Carrying a lower bound's operators from one geometry to the next: 4 electrons in 4 orbitals of thioformamide

Thioformamide (CH₃NS, SMILES NC=S). Bond lengths in Å: N–C 1.34; C–S 1.63. We keep 4 electrons in 4 localized RHF/cc-pVDZ orbitals, and freeze the other 28. Filled in the mean field: 1 = σ(C–S), 2 = π(C–S). Empty: 3 = π*(N–C–S), 4 = σ*(C–S).

Let a_p and b_p remove an up and a down electron from orbital p, and E_pq = a_p†a_q + b_p†b_q. Then H = Σ h_pq E_pq + ½ Σ (pq|rs) (E_pq E_rs − δ_qr E_ps) is defined by these rounded integrals, with h_pq = h_qp and (pq|rs) = (qp|rs) = (rs|pq). Any others are set to zero. That can drop small repulsion integrals, apart from their mean field, which we add to h. With that and the rounding, this H is only a model of the active space. Energies are in millihartree.
h11 = −2376, h22 = −1629, h33 = −1344, h44 = −1310, h14 = −39, h23 = 45
(11|11) = 696, (11|22) = 443, (11|33) = 455, (11|44) = 562, (22|22) = 415, (22|33) = 361, (22|44) = 414, (33|33) = 467, (33|44) = 420, (44|44) = 516
(12|12) = 47, (13|13) = 25, (14|14) = 121, (23|23) = 86, (24|24) = 24, (34|34) = 27
(11|14) = 64, (11|23) = −46, (22|14) = −18, (22|23) = 28, (33|14) = 80, (33|23) = −76, (44|14) = 36, (44|23) = −16
(12|13) = −18, (12|24) = −11, (12|34) = −30, (13|24) = −14, (13|34) = 19, (14|23) = −77

E₀ is the lowest energy of this finite-basis H for 4 electrons with total spin 0. ⟨H⟩ is linear in the moments γ_pq = ⟨E_pq⟩ and Γ(pq|rs) = ⟨E_pq E_rs⟩ − δ_qr γ_ps, the spin-free one- and two-electron reduced density matrices (RDMs). As H is real, we can take the state to be real, with γ_pq = γ_qp and Γ(pq|rs) = Γ(rs|pq) = Γ(qp|sr). Minimizing ⟨H⟩ over all values of the moments that meet a chosen set of necessary conditions is a semidefinite program, and gives a lower bound (the variational 2-RDM method, or bootstrap).

Our operators are the excitations E_pq, the triplet excitations M_pq = √6 b_p†a_q, the singlet pairs S_pq = b_q a_p + b_p a_q, the triplet pairs T_pq = √6 a_q a_p, the hole pairs S† and T†, and c_p = √2 a_p and c†. The square roots only clear fractions. Averaging a state over all directions of its spin leaves γ and Γ unchanged, so we always do so, for trial states too. Then γ and Γ determine the averages of our operators' products, through ⟨a_p†a_q⟩ = γ_pq/2, ⟨a_p†b_r†b_s a_q⟩ = [2Γ(pq|rs) + Γ(ps|rq)]/6 and ⟨a_p†a_r†a_s a_q⟩ = [Γ(pq|rs) − Γ(ps|rq)]/6, and the same with a and b exchanged.

The N-representability conditions that we impose are:
- Sum rules, two for the number of electrons and one for the total spin: Σ γ_pp = 4, Σ_r Γ(pq|rr) = 3γ_pq and Σ_r Γ(pr|rq) = 0.
- The square O†O has ⟨O†O⟩ ≥ 0 for every real combination O of the operators in a chosen basis, so that their moment matrix ⟨A†B⟩ is positive semidefinite. It has a block for each type of operator, and the constant 1 counts as type E. Complete blocks give the P (S, T), Q (S†, T†) and G (E, M) conditions.

For a cubic operator O, the three-body terms cancel in the anticommutator {O†, O} = O†O + OO†, which we take as its square. So ⟨{O†, O}⟩ ≥ 0 is one more condition on the same moments (Erdahl). Cubic operators in the basis get blocks of their own, with entries ⟨{A†, B}⟩. The blocks Ec and Ma hold the products E_pq c_r (spin 1/2) and M_pq a_r (spin 3/2), and if complete they give the T2 condition. Sc and Ta hold S_pq c_r (spin 1/2) and T_pq a_r (spin 3/2), and give T1. Not all are independent, as S_pq c_r + S_qr c_p + S_rp c_q = 0.

This H is small enough to diagonalize, so we do that first. To make a trial state, we take the main kets of the exact lowest state, and optimize and round their amplitudes. This trial state, which we don't normalize, gives an upper bound. In its kets, pq creates the singlet pair a_p†b_q† + a_q†b_p†, and pp creates a_p†b_p†.
ψ = 500|11 22⟩ − 61|11 33⟩ − 29|22 44⟩ − 25|11 23⟩ + 19|14 23⟩ − 10|11 44⟩ − 9|12 34⟩ − 7|22 33⟩ + 6|14 33⟩ + 6|33 44⟩ − 5|14 22⟩ + |23 44⟩
Its energy is U ≈ −5253.191, and its correlation energy, counted from its first ket, is 32. The orbitals hold 1.98, 1.96, 0.04 and 0.02 electrons. By the gap we mean U minus the lower bound, and by a gain or loss a rise or fall of the lower bound. We also use E₀ to judge our progress and decide when to stop.

We start with every linear and quadratic operator in the basis. The bound is then −5253.951.

At each step we look for single operators or small groups that would rule out the current minimizer, and shortlist them, mainly by cheap estimates that use ψ. We try each candidate by solving again, and keep the one that raises the bound most per operator. Those that we show or work through are picked afterwards: the winner, and a sample that favours large gains and violations. Choices are made before rounding, and ties or very near ties are broken arbitrarily. Gains, losses and computed bounds follow from the rounded gaps, so a very small gain or loss shows as zero. Moments, matrix entries, weights and other diagnostics are each rounded from unrounded values, so they can disagree in the last digits, or show as zero when small. Numbers are computed in floating point unless they are called proved. Proved bounds are rounded outwards, and the windows between them come from the printed numbers, as do percentages. By the minimizer we mean the optimal moments, taken near their analytic centre if they aren't unique.

The dual solution is a certificate: it writes ⟨H⟩ as the bound plus nonnegative terms, such as weighted squares. A term's slack is its value in ψ, so the slacks add up to the gap and show where the bound, or ψ, falls short. In a tight certificate, an operator's square can therefore have a large weight only if the operator nearly annihilates ψ. A certificate's split into squares isn't unique, so squares that we quote in different places can come from different splits. If a square averages to −v at the minimizer, forcing it up to zero should raise the bound by about kv²/2, where k is its stiffness. A new operator often gains more than that, since it allows other squares too. One extra solve gives the stiffness of every square: 1/k = gᵀ(∇²Φ)⁻¹g, where g is the gradient of that average with respect to the independent moments, and Φ = −μ Σ log det is the interior-point solver's barrier, summed over the blocks and scalar inequalities, at the central path's point with μ = gap/200.

Step 1. The gap is 0.760. We try 22 candidates, and show 9.
Terms with most slack, taking at most one from each block: the square of E14 − 0.63 E23 − 0.17 E32 + 0.26 + … with weight 264 has 0.26; the square of S11† − 0.76 S23† − 0.54 S22† + 0.31 S14† + … with weight 11 has 0.07.
add | lowest eigenvector of the enlarged matrix | eigenvalue −v | eigenvector's square in ψ | k | kv²/2 | gain
M12a3, M31a3, M32a4, M33a4 | 0.7 M33a4 − 0.5 M12a3 + 0.4 M32a4 − 0.4 M31a3 | −0.011 | 0.0007 | 5500 | 0.33 | 0.261
M21a4, M43a4 | 0.9 M21a4 + 0.4 M43a4 | −0.0044 | 0.00035 | 4300 | 0.042 | 0.031
M31a4 | M31a4 | −0.00045 | 0.0035 | 4900 | <0.001 | 0.001
S11c4, S23c1, S23c4, S33c1 | 0.6 S23c1 + 0.5 S11c4 − 0.4 S23c4 − 0.4 S33c1 | −0.014 | 0.0014 | 3600 | 0.35 | 0.267
S14c2, S22c3 | 0.9 S22c3 + 0.3 S14c2 | −0.0049 | 0.00035 | 2700 | 0.032 | 0.021
S14c3, S33c2 | 0.9 S33c2 + 0.3 S14c3 | −0.0059 | 0.00034 | 2200 | 0.038 | 0.023
S22c3, S24c1 | 0.7 S22c3 − 0.7 S24c1 | −0.0046 | 0.00074 | 5800 | 0.061 | 0.129
S23c1, S23c4, S33c1 | 0.6 S23c1 − 0.6 S23c4 − 0.5 S33c1 | −0.010 | 0.0041 | 3300 | 0.17 | 0.135
S33c2 | S33c2 | −0.00060 | 0.0046 | 2700 | <0.001 | 0.001
We keep S11c4, S23c1, S23c4 and S33c1. Since S33c1 takes an electron from the nearly empty π*(N–C–S), and its adjoint puts an electron into the nearly full σ(C–S), both nearly annihilate ψ, and its square averages to only 0.14 there. The new certificate has S33c1 in the square of S11c4 + 0.72 S23c1 − 0.47 S33c1 − 0.45 S23c4, with weight 29, and its cross terms with S33c1 supply −39 of the coefficient −92 of Γ(11|23) in ⟨H⟩.

Step 2. The gap is 0.493. We try 22 candidates, and show 11.
Terms with most slack: the square of E14 − 0.47 E23 − 0.15 E22 + 0.27 + … with weight 347 has 0.22.
(a) For A = M22a3 and B = M11a3,
⟨{A†, A}⟩ = 3γ22 − 3Γ(22|22) − Γ(22|33) − 2Γ(23|32) = 0.0040
⟨{A†, B}⟩ = −Γ(11|22) − 2Γ(12|21) = −0.0152, ⟨{B†, B}⟩ = 3γ11 − 3Γ(11|11) − Γ(11|33) − 2Γ(13|31) = 0.043
So O = A + 0.3B has ⟨{O†, O}⟩ = −0.0013, against 0.00014 in ψ.
Adding M11a3 and M22a3 would give the enlarged matrix the lowest eigenvalue −0.0012, whose eigenvector's square has stiffness 46000, which suggests a gain of 0.033. They gain 0.029, though neither helps alone.
(b) The minimizer has Γ(24|42) = −0.0174 (−0.0154 in ψ; coefficient 24 in ⟨H⟩, counting every term with this moment) and γ33 = 0.0457 (0.0443 in ψ). For A = S24c3 and B = S33c4,
⟨{A†, A}⟩ = 4 − 2γ22 − 2γ33 − 2γ44 + Γ(22|33) + 2Γ(22|44) + 2Γ(24|42) + Γ(33|44) = 0.0036
⟨{A†, B}⟩ = 2γ23 − 2Γ(23|33) − 2Γ(23|44) − 2Γ(24|43) = −0.206, ⟨{B†, B}⟩ = 8 − 8γ33 − 4γ44 + 4Γ(33|33) + 4Γ(33|44) = 7.73
So O = A + 0.03B has ⟨{O†, O}⟩ = −0.0018, against 0.0016 in ψ.
Adding S24c3 and S33c4 would give eigenvalue −0.0044 and stiffness 6900, so we expect 0.067. They gain 0.095, and separately they gain 0.015 and 0.034.
(c) The minimizer has Γ(24|42) = −0.0174 (−0.0154 in ψ; coefficient 24 in ⟨H⟩) and γ44 = 0.0185 (0.0175 in ψ). For A = S24c1, B = S44c2 and C = S11c3,
⟨{A†, A}⟩ = 4 − 2γ11 − 2γ22 − 2γ44 + Γ(11|22) + Γ(11|44) + 2Γ(22|44) + 2Γ(24|42) = −0.0006
⟨{A†, B}⟩ = 2γ14 + 2Γ(12|24) − 2Γ(14|44) = −0.012, ⟨{B†, B}⟩ = 8 − 4γ22 − 8γ44 + 4Γ(22|44) + 4Γ(44|44) = 0.16
⟨{A†, C}⟩ = −2Γ(12|34) − 2Γ(14|32) = 0.009, ⟨{B†, C}⟩ = 0, ⟨{C†, C}⟩ = 8 − 8γ11 − 4γ33 + 4Γ(11|11) + 4Γ(11|33) = 0.16
So O = A + 0.1B − 0.05C has ⟨{O†, O}⟩ = −0.0019, against 0.00045 in ψ.
Adding S11c3, S24c1 and S44c2 would give eigenvalue −0.0019 and stiffness 19000, so we expect 0.034. They gain 0.032, and separately they gain 0.000, 0.004 and 0.000.
Gains from other candidates: M21a2, M31a2 and M41a4 → 0.045; S12c3 → 0.058; S13c2 → 0.058; S22c4, S24c3 and S33c4 → 0.117; S22c4 and S33c4 → 0.100; S24c1 → 0.004; S33c4 → 0.034; S34c2 → 0.015.
We keep S12c3, which takes three electrons from σ(C–S), π(C–S) and π*(N–C–S). Since S12c3 takes an electron from the nearly empty π*(N–C–S), and its adjoint puts an electron into the nearly full σ(C–S), both nearly annihilate ψ, and its square averages to only 0.026 there. The new certificate has S12c3 in the square of S12c3 + 0.64 S23c1 − 0.42 S11c4 + 0.024 S23c4 + …, with weight 122, and its cross terms with S12c3 supply −5.8 of the coefficient −36 of Γ(14|22) in ⟨H⟩.

Step 3. The gap is 0.435. We try 23 candidates, and show 7.
(a) The minimizer has γ44 = 0.0186 (0.0175 in ψ). For A = S11c4, B = S23c1 and C = S22c1,
⟨{A†, A}⟩ = 8 − 8γ11 − 4γ44 + 4Γ(11|11) + 4Γ(11|44) = 0.00538
⟨{A†, B}⟩ = −2Γ(12|43) − 2Γ(13|42) = −0.01412, ⟨{B†, B}⟩ = 4 − 2γ11 − 2γ22 − 2γ33 + Γ(11|22) + Γ(11|33) + 2Γ(22|33) + 2Γ(23|32) = 0.0559
⟨{A†, C}⟩ = −4Γ(12|42) = 0.004, ⟨{B†, C}⟩ = −4γ23 + 2Γ(11|23) + 4Γ(22|23) = −0.420, ⟨{C†, C}⟩ = 8 − 4γ11 − 8γ22 + 4Γ(11|22) + 4Γ(22|22) = 7.73
So O = A + 0.4B + 0.02C has ⟨{O†, O}⟩ = −0.00044, against 0.00018 in ψ.
Adding S22c1 would give eigenvalue −0.00071 and stiffness 130000, so we expect 0.033. It gains 0.084.
(b) The minimizer has Γ(24|42) = −0.0169 (−0.0154 in ψ; coefficient 24 in ⟨H⟩) and γ44 = 0.0186 (0.0175 in ψ). For A = S24c3, B = S33c1, C = S33c4 and D = S22c4,
⟨{A†, A}⟩ = 4 − 2γ22 − 2γ33 − 2γ44 + Γ(22|33) + 2Γ(22|44) + 2Γ(24|42) + Γ(33|44) = 0.00552
⟨{A†, B}⟩ = −2Γ(12|34) − 2Γ(14|32) = 0.0100, ⟨{B†, B}⟩ = 8 − 4γ11 − 8γ33 + 4Γ(11|33) + 4Γ(33|33) = 0.143
⟨{A†, C}⟩ = 2γ23 − 2Γ(23|33) − 2Γ(23|44) − 2Γ(24|43) = −0.207, ⟨{B†, C}⟩ = −4γ14 + 4Γ(14|33) = 0.06, ⟨{C†, C}⟩ = 8 − 8γ33 − 4γ44 + 4Γ(33|33) + 4Γ(33|44) = 7.73
⟨{A†, D}⟩ = 2γ23 − 2Γ(22|23) + 2Γ(24|43) = 0.026, ⟨{B†, D}⟩ = 0, ⟨{C†, D}⟩ = 4Γ(23|23) = −0.95, ⟨{D†, D}⟩ = 8 − 8γ22 − 4γ44 + 4Γ(22|22) + 4Γ(22|44) = 0.14
So O = A − 0.1B + 0.03C + 0.01D has ⟨{O†, O}⟩ = −0.00091, against 0.00028 in ψ.
Adding S22c4, S24c3 and S33c4 would give eigenvalue −0.0022 and stiffness 7200, so we expect 0.017. They gain 0.132, and separately they gain 0.025, 0.010 and 0.017.
Gains from other candidates: M21a2, M31a2 and M41a4 → 0.016; M31a2, M31a3 and M41a4 → 0.016; S14c2, S24c1 and S44c2 → 0.012; S24c3 and S33c4 → 0.057; S34c2 → 0.010.
We keep S22c1, which takes three electrons from σ(C–S) and π(C–S).

With 6 operators added, the gap is 0.351. We stop here, because the gap is small enough. Complete blocks would leave 0.015. We try removing each cubic operator in turn, but drop none.

The sum-of-squares certificate for the conditions that we chose, rounded to rational numbers and verified in exact arithmetic, proves E₀ ≥ −5253.543. These are some of its main squares:
weight | operator | slack
451 | E14 − 0.23 E23 − 0.14 E22 + 0.27 + … | 0.173
58 | S33 + 0.4 S44 − 0.17 S23 + 0.12 S22 + … | 0.009
150 | S12c3 + 0.75 S23c1 − 0.21 S11c4 + … | 0.007
81 | S11c4 + 0.54 S23c1 − 0.2 S23c4 − 0.19 S33c1 + … | 0.005
To see why S33 and S22 go together, note that S33|11 33⟩ = S22|11 22⟩. These kets have amplitudes −61 and 500 in ψ, so they cancel in S33 + 0.12 S22. Its square averages to 0.0018 in ψ, against 0.060 for S33 alone.

With the trial state, we have proved −5253.543 ≤ E₀ ≤ −5253.191, a window of 0.352, or 1.1% of ψ's correlation energy. Our earlier diagonalization gave E₀ ≈ −5253.195, so the lower bound is off by 0.348 and the upper by 0.004.

The next geometry: 4 electrons in 4 orbitals of thioformamide with its C–S bond stretched to 1.85 Å. We number each geometry's orbitals to match the last as well as we can, by their names, integrals and mean-field density, and carry each operator over by those numbers. H now has these integrals:
h11 = −2079, h22 = −1492, h33 = −1259, h44 = −1335, h14 = −9, h23 = 14
(11|11) = 629, (11|22) = 390, (11|33) = 441, (11|44) = 517, (22|22) = 412, (22|33) = 311, (22|44) = 390, (33|33) = 487, (33|44) = 392, (44|44) = 488
(12|12) = 32, (13|13) = 29, (14|14) = 126, (23|23) = 64, (24|24) = 21, (34|34) = 24
(11|14) = 74, (11|23) = −40, (22|14) = −38, (22|23) = 48, (33|14) = 99, (33|23) = −78, (44|14) = 24, (44|23) = −3
(12|13) = −18, (12|24) = −12, (12|34) = −21, (13|24) = −10, (13|34) = 22, (14|23) = −68

As before, we first diagonalize H and make a trial state:
ψ = 500|11 22⟩ − 53|11 33⟩ − 46|11 23⟩ − 41|22 44⟩ + 26|14 23⟩ − 13|11 44⟩ − 12|12 34⟩ − 12|14 22⟩ − 10|22 33⟩ + 9|14 33⟩ + 8|33 44⟩ + 2|23 44⟩
Its energy is U ≈ −4640.024, and its correlation energy, counted from its first ket, is 35. The orbitals hold 1.97, 1.94, 0.06 and 0.03 electrons.

With the same 6 cubic operators, the bound is −4640.871 and the gap is 0.847. This is what removing some of them would lose, for the last H and for this one:
operator | loss before | loss now
S11c4 | 0.269 | 0.429
S12c3 | 0.141 | 0.293
S22c1 | 0.084 | 0.400
S23c1 | 0.179 | 0.394
S23c4 | 0.165 | 0.124
S33c1 | 0.126 | 0.109

Step 1. The gap is 0.847. We try 22 candidates, and show 8.
Slack in each block or other part of the certificate, leaving out any that rounds to zero: E 0.58, M 0.12, S 0.03, S† 0.08, Sc 0.04.
Terms with most slack: the square of E14 − 0.29 E23 − 0.21 E22 + 0.41 + … with weight 337 has 0.44; the square of M12 − 0.94 M34 − 0.91 M43 + 0.83 M21 + … with weight 5.1 has 0.09.
(a) The minimizer has Γ(14|32) = −0.0394 (−0.0369 in ψ; coefficient −136 in ⟨H⟩) and Γ(22|23) = −0.1837 (−0.1807 in ψ; coefficient 96 in ⟨H⟩). For A = S23c1, B = S22c4, C = S23c4 and D = S22c1,
⟨{A†, A}⟩ = 4 − 2γ11 − 2γ22 − 2γ33 + Γ(11|22) + Γ(11|33) + 2Γ(22|33) + 2Γ(23|32) = 0.1292
⟨{A†, B}⟩ = 2Γ(14|32) = −0.0789, ⟨{B†, B}⟩ = 8 − 8γ22 − 4γ44 + 4Γ(22|22) + 4Γ(22|44) = 0.140
⟨{A†, C}⟩ = −2γ14 + Γ(14|22) + Γ(14|33) = 0.000, ⟨{B†, C}⟩ = −4γ23 + 4Γ(22|23) + 2Γ(23|44) = −0.099, ⟨{C†, C}⟩ = 4 − 2γ22 − 2γ33 − 2γ44 + 2Γ(22|33) + Γ(22|44) + 2Γ(23|32) + Γ(33|44) = 0.13
⟨{A†, D}⟩ = −4γ23 + 2Γ(11|23) + 4Γ(22|23) = −0.731, ⟨{B†, D}⟩ = −4γ14 + 4Γ(14|22) = −0.153, ⟨{C†, D}⟩ = 2Γ(14|23) = 0.50, ⟨{D†, D}⟩ = 8 − 4γ11 − 8γ22 + 4Γ(11|22) + 4Γ(22|22) = 7.58
So O = A + 0.8B + 0.2C + 0.1D has ⟨{O†, O}⟩ = −0.0088, against 0.00035 in ψ.
Adding S22c4 would give eigenvalue −0.0074 and stiffness 8300, so we expect 0.23. It gains 0.245.
(b) The minimizer has Γ(14|32) = −0.0394 (−0.0369 in ψ; coefficient −136 in ⟨H⟩) and Γ(12|34) = 0.0335 (0.0313 in ψ; coefficient −42 in ⟨H⟩). For A = M22a4, B = M21a3 and C = M23a4,
⟨{A†, A}⟩ = 3γ22 − 3Γ(22|22) − Γ(22|44) − 2Γ(24|42) = 0.1175
⟨{A†, B}⟩ = Γ(12|34) − Γ(14|32) = 0.0729, ⟨{B†, B}⟩ = 3γ22 − 2Γ(11|22) + Γ(11|33) − Γ(12|21) − Γ(13|31) − 2Γ(22|33) − Γ(23|32) = 0.1049
⟨{A†, C}⟩ = −3Γ(22|23) + Γ(23|44) − Γ(24|43) = 0.552, ⟨{B†, C}⟩ = Γ(12|24) + Γ(13|34) + 2Γ(14|22) − Γ(14|33) = −0.115, ⟨{C†, C}⟩ = 3γ22 − 2Γ(22|33) − 2Γ(22|44) − Γ(23|32) − Γ(24|42) + Γ(33|44) − Γ(34|43) = 5.69
So O = A − 0.8B − 0.11C has ⟨{O†, O}⟩ = −0.0048, against 0.0026 in ψ.
Adding M21a3, M22a4 and M23a4 would give eigenvalue −0.0030 and stiffness 25000, so we expect 0.11. They gain 0.071, though none of them helps alone.
Gains from other candidates: M11a2, M22a3 and M43a4 → 0.008; M11a3 and M22a3 → 0.003; M22a3 and M43a4 → 0.003; M32a4 and M41a4 → 0.007; S33c4 → 0.174; S44c1 → 0.028.
We keep S22c4, which takes three electrons from π(C–S) and σ*(C–S).

With 1 operator added, the gap is 0.602. We stop here, because the gap is small enough. Complete blocks would leave 0.104. We try removing each cubic operator in turn, but drop none.

The sum-of-squares certificate for the conditions that we chose, rounded to rational numbers and verified in exact arithmetic, proves E₀ ≥ −4640.626. These are some of its main squares:
weight | operator | slack
332 | E14 − 0.32 E23 − 0.21 E22 + 0.41 + … | 0.43
153 | S12c3 + 0.67 S23c1 − 0.05 S22c4 − 0.03 S11c4 + … | 0.01
74 | S11c4 − 0.2 S22c4 + 0.16 S23c1 − 0.11 S23c4 + … | 0.002
40 | S23c1 + 0.72 S22c4 + 0.15 S23c4 + 0.1 S22c1 | 0.01
Note that S23c1|11 23⟩ = S22c1|11 22⟩. These kets have amplitudes −46 and 500 in ψ, so they cancel in S23c1 + 0.092 S22c1. Its square averages to 0.058 in ψ, against 0.13 for S23c1 alone.

With the trial state, we have proved −4640.626 ≤ E₀ ≤ −4640.023, a window of 0.603, or 1.7% of ψ's correlation energy. Our earlier diagonalization gave E₀ ≈ −4640.030, so the lower bound is off by 0.596 and the upper by 0.007.

The next geometry: 4 electrons in 4 orbitals of thioformamide with its C–S bond stretched to 2.60 Å. The orbitals are now 1 = σ(C–S), 2 = p(S), 3 = π*(N–C), 4 = σ*(C–S). H now has these integrals:
h11 = −1576, h22 = −1287, h33 = −1087, h44 = −1299, h14 = 8, h23 = 3
(11|11) = 572, (11|22) = 257, (11|33) = 464, (11|44) = 348, (22|22) = 460, (22|33) = 188, (22|44) = 393, (33|33) = 549, (33|44) = 260, (44|44) = 437
(12|12) = 5, (13|13) = 52, (14|14) = 83, (23|23) = 5, (24|24) = 23, (34|34) = 9
(11|14) = 111, (11|23) = −18, (22|14) = −64, (22|23) = 25, (33|14) = 113, (33|23) = −26, (44|14) = −38, (44|23) = 13
(12|13) = −8, (12|24) = −9, (12|34) = −3, (13|34) = 21, (14|23) = −15, (24|34) = 2

As before, we first diagonalize H and make a trial state:
ψ = 200|11 22⟩ − 25|11 44⟩ − 20|22 44⟩ + 18|14 23⟩ − 17|11 23⟩ − 14|22 33⟩ − 9|14 22⟩ + 6|13 24⟩ + 3|23 44⟩ + 3|33 44⟩
Its energy is U ≈ −3695.226, and its correlation energy, counted from its first ket, is 19.2. The orbitals hold 1.94, 1.93, 0.05 and 0.08 electrons.

With the same 7 cubic operators, the bound is −3699.80 and the gap is 4.57. This is what removing some of them would lose, for the last H and for this one:
operator | loss before | loss now
S11c4 | 0.400 | 1.10
S12c3 | 0.325 | 1.00
S22c1 | 0.314 | 0.57
S22c4 | 0.245 | 1.65
S23c1 | 0.488 | 0.43
S23c4 | 0.140 | 0.41
S33c1 | 0.034 | 0.45

Step 1. The gap is 4.57. We try 22 candidates.
Slack by part: E 3.51, M 0.44, S 0.20, S† 0.30, Sc 0.12.
Terms with most slack: the square of E22 − 0.91 E14 + 0.85 E44 − 2.32 + … with weight 143 has 3.5.
As a check, we then solve for each operator not yet in block Ma, with these gains: M11a2 → 0.00; M11a3 → 0.00; M11a4 → 0.00; M12a3 → 0.00; M12a4 → 0.00; M13a4 → 0.00; M21a2 → 0.00; M21a3 → 0.00; M21a4 → 0.00; M22a3 → 0.00; M22a4 → 0.00; M23a4 → 0.00; M31a2 → 0.00; M31a3 → 0.00; M31a4 → 0.00; M32a3 → 0.01; M32a4 → 0.00; M33a4 → 0.00; M41a2 → 0.00; M41a3 → 0.00; M41a4 → 0.00; M42a3 → 0.00; M42a4 → 0.00; M43a4 → 0.00.
And for each not yet in block Sc: S11c2 → 0.00; S11c3 → 0.00; S12c4 → 0.00; S13c2 → 0.00; S13c4 → 0.00; S14c2 → 0.00; S14c3 → 0.00; S22c3 → 0.00; S24c1 → 0.00; S24c3 → 0.24; S33c2 → 0.00; S33c4 → 0.44; S34c1 → 0.00; S34c2 → 0.24; S44c1 → 0.59; S44c2 → 0.00; S44c3 → 0.00.
The best of these is also the best of our candidates. We keep S44c1, which takes three electrons from σ(C–S) and σ*(C–S). Note that S44c1|11 44⟩ = S22c1|11 22⟩. These kets have amplitudes −25 and 200 in ψ, so they cancel in S44c1 + 0.12 S22c1. Its square averages to 0.035 in ψ, against 0.15 for S44c1 alone. The new certificate has S44c1 in the square of S44c1 − 0.93 S12c3 + 0.65 S22c4 + 0.2 S22c1 + …, with weight 8.6, and its cross terms with S44c1 supply 14 of the coefficient 23 of Γ(24|24) in ⟨H⟩.

Step 2. The gap is 3.98. We try 22 candidates, and show 11.
(a) The minimizer has γ11 = 1.910 (1.944 in ψ) and Γ(11|14) = −0.14 (−0.11 in ψ; coefficient 222 in ⟨H⟩). For A = M12a4, B = M11a2, C = M13a4 and D = M41a2,
⟨{A†, A}⟩ = 3γ11 − 2Γ(11|22) − 2Γ(11|44) − Γ(12|21) − Γ(14|41) + Γ(22|44) − Γ(24|42) = 0.120
⟨{A†, B}⟩ = 3Γ(11|14) + Γ(12|24) − Γ(14|22) = −0.135, ⟨{B†, B}⟩ = 3γ11 − 3Γ(11|11) − Γ(11|22) − 2Γ(12|21) = 0.10
⟨{A†, C}⟩ = −2Γ(11|23) − Γ(12|31) + Γ(23|44) − Γ(24|43) = 0.54, ⟨{B†, C}⟩ = Γ(13|24) − Γ(14|23) = −0.42, ⟨{C†, C}⟩ = 3γ11 − 2Γ(11|33) − 2Γ(11|44) − Γ(13|31) − Γ(14|41) + Γ(33|44) − Γ(34|43) = 5.52
⟨{A†, D}⟩ = 3Γ(14|14) = −0.72, ⟨{B†, D}⟩ = 3γ14 − 3Γ(11|14) − Γ(12|24) − 2Γ(14|22) = 0.36, ⟨{C†, D}⟩ = 0, ⟨{D†, D}⟩ = 3γ44 + Γ(11|22) − 2Γ(11|44) − Γ(12|21) − Γ(14|41) − 2Γ(22|44) − Γ(24|42) = 5.49
So O = A + 0.5B − 0.1C + 0.1D has ⟨{O†, O}⟩ = −0.054, against 0.018 in ψ.
Adding M11a2, M12a4, M13a4 and M41a2 would give eigenvalue −0.049 and stiffness 1300, so we expect 1.6. They gain 1.58.
(b) The minimizer has γ11 = 1.910 (1.944 in ψ) and Γ(11|14) = −0.14 (−0.11 in ψ; coefficient 222 in ⟨H⟩). For A = M12a4, B = M11a2 and C = M41a2,
⟨{A†, A}⟩ = 3γ11 − 2Γ(11|22) − 2Γ(11|44) − Γ(12|21) − Γ(14|41) + Γ(22|44) − Γ(24|42) = 0.120
⟨{A†, B}⟩ = 3Γ(11|14) + Γ(12|24) − Γ(14|22) = −0.135, ⟨{B†, B}⟩ = 3γ11 − 3Γ(11|11) − Γ(11|22) − 2Γ(12|21) = 0.10
⟨{A†, C}⟩ = 3Γ(14|14) = −0.72, ⟨{B†, C}⟩ = 3γ14 − 3Γ(11|14) − Γ(12|24) − 2Γ(14|22) = 0.36, ⟨{C†, C}⟩ = 3γ44 + Γ(11|22) − 2Γ(11|44) − Γ(12|21) − Γ(14|41) − 2Γ(22|44) − Γ(24|42) = 5.49
So O = A + 0.8B + 0.1C has ⟨{O†, O}⟩ = −0.064, against 0.024 in ψ.
Adding M11a2, M12a4 and M41a2 would give eigenvalue −0.039 and stiffness 1400, so we expect 1.1. They gain 1.15, though none of them helps alone.
Gains from other candidates: M11a2 and M12a4 → 0.44; M12a4, M41a2 and M42a4 → 0.74; M31a4 and M32a3 → 0.10; M32a3 and M42a4 → 0.04; S11c2, S11c3, S14c3 and S44c3 → 1.41; S11c3, S14c3 and S44c3 → 1.01; S24c3 → 0.25; S33c4 → 0.22; S34c2 → 0.25.
We keep M11a2, M12a4, M13a4 and M41a2.

With 5 operators added, the gap is 2.398. We stop here, because the gap is small enough. Complete blocks would leave 0.102. We try removing each cubic operator in turn, but drop none.

The sum-of-squares certificate for the conditions that we chose, rounded to rational numbers and verified in exact arithmetic, proves E₀ ≥ −3697.625. These are some of its main squares:
weight | operator | slack
46 | M12a4 + 0.62 M11a2 + 0.08 M41a2 − 0.05 M13a4 | 0.23
25 | S12c3 + 0.44 S23c1 − 0.24 S22c4 + 0.2 S44c1 + … | 0.04
12 | S22c4 − 0.61 S11c4 − 0.48 S33c1 + 0.47 S44c1 + … | 0.13
6.9 | S44c1 − 0.76 S33c1 + 0.36 S23c1 + 0.17 S11c4 + … | 0.03
Note that M12a4|22 44⟩ = M41a2|11 22⟩. These kets have amplitudes −20 and 200 in ψ, so they cancel in M12a4 + 0.1 M41a2. Its square averages to 0.039 in ψ, against 0.10 for M12a4 alone.

With the trial state, we have proved −3697.625 ≤ E₀ ≤ −3695.226, a window of 2.399, or 12% of ψ's correlation energy. Our earlier diagonalization gave E₀ ≈ −3695.308, so the lower bound is off by 2.317 and the upper by 0.082.

Here is a summary, with the gap that each H has if we give it the final basis, or complete blocks:
C–S in Å | gap at first | added | dropped | kept | gap then | with the final basis | with complete blocks
1.63 | 0.760 | 6 | 0 | 6 | 0.351 | 0.277 | 0.015
1.85 | 0.847 | 1 | 0 | 7 | 0.602 | 0.580 | 0.104
2.6 | 4.57 | 5 | 0 | 12 | 2.398 | 2.398 | 0.102